Saturation field of competing exchange on a bond-depleted simple cubic lattice, J = (1, −3, 1)

Spins 1/2 sit on an infinite simple cubic lattice with 1/7 of its bonds removed. Its 3D cell has seven sites (A, B1 to B6), and B4(0,0,−1) is B4 shifted by (0,0,−1) cells. Each cell's 18 bonds form three symmetry classes:
class 1, J₁ = 1: B1–B2, B1–B3, B2–B5, B3–B4(0,0,−1), B4–B6, B5–B6(0,0,−1) (making hexagons)
class 2, J₂ = −3: B1–B4, B1–B5(1,1,1), B2–B3(0,−1,0), B2–B6, B3–B6(1,1,0), B4–B5(0,1,1) (making chains)
class 3, J₃ = 1: A–B1, A–B2(−1,0,0), A–B3(−1,0,0), A–B4(0,0,−1), A–B5, A–B6(−1,0,−1) (making six-arm stars)
H = Σ J Sᵢ·Sⱼ − h Σ Sᶻᵢ counts each bond once, with ħ = 1. Bound h*, the least h at which the fully polarized state is a ground state.

Bounds are rounded outwards (lower ones down, upper ones up). Gaps come from the printed bounds.

Let p₁, p₂, p₃ average the singlet projector Π = 1/4 − S·S by class, and n average ν = 1/2 − Sᶻ. A cell's energy exceeds the polarized state's by −6p₁ + 18p₂ − 6p₃ + 7hn. Since 0 ≤ Πᵢⱼ ≤ νᵢ + νⱼ, and the antiferromagnetic couplings sum to 6 at A and 3 at B1, h* ≤ 6.

Give a magnon, or one flipped spin, the amplitudes u = 12, −2, 3, 2, −3, −2, 2 on A, B1, B2, B3, B4, B5, B6, changing sign with each step along the first axis. A bond's Π is then (Δu)²/2, and by class Σ(Δu)² is 2 × 4² + 4 × 5² = 132, 4 × 1² + 2 × 4² = 36 and 4 × 14² + 2 × 15² = 1234. So h* ≥ (132 − 3 × 36 + 1234)/(2 × 178) = 629/178 > 3.533.

This optimized state lies below the polarized one for h under its entry, by interval arithmetic.
state | h* ≥
one magnon, with Bloch phases (110°, −37°, −37°) per cell | 3.693
A search for compact bound states of two, three or four magnons found none that beats one magnon.

Spread the coefficients of −6p₁ + 18p₂ − 6p₃ + 7hn over a cluster to make an operator W, perhaps with added terms whose weights cancel over equivalent places. If W ≥ 0, then summing its symmetry copies shows that no state lies below the polarized one, so h* ≤ h. Here is one of 12 clusters tried with tuned weights, the best trade-off of bound and simplicity in its size range:
I, a hexagon: A, B1, B4, B6, B3(−1,−1,0), B2(−1,0,0)
The table has the best h at which a search by Newton's method certified each, to 0.001, with the number of free weights in brackets.
cluster | sites | equal weights | tuned weights | added pair terms | added three-site terms | gap relative to 3.693 | seconds
I | 6 | 4.035 | 3.694 (7) | 3.694 (15) | 3.694 (19) | 0.027% | 0.3

At h = 3.7, number the sites of I from 1 to 6 and share out these weights evenly:
Π, class 1, total −6: −6 over 3–4
Π, class 2, total 18: 6 over 2–3; 6 over 4–5; 6 over 5–6
Π, class 3, total −6: −3 over 1–2; −3 over 1–6
ν, A sites, total 3.7: 3.7 over 1
ν, B sites, total 22.2: 6.87 over 2; 4.82 over 3; 4.82 over 4; −1.18 over 5; 6.87 over 6
With 1 to 6 flipped spins, W's lowest levels are 0.0054, 0.087, 1.1, 7.5, 16, 26. Interval Cholesky factorization proves W ≥ 0.0054 outside the polarized state, where it vanishes, so h* ≤ 3.7. The table's 3.694 comes from a separate certificate at that h, with the weights tuned to seven decimals.

The best upper bound is the table's entry for I with tuned weights, whose certificate isn't printed. So 3.693 ≤ h* ≤ 3.694. The two sides are only 0.001 apart.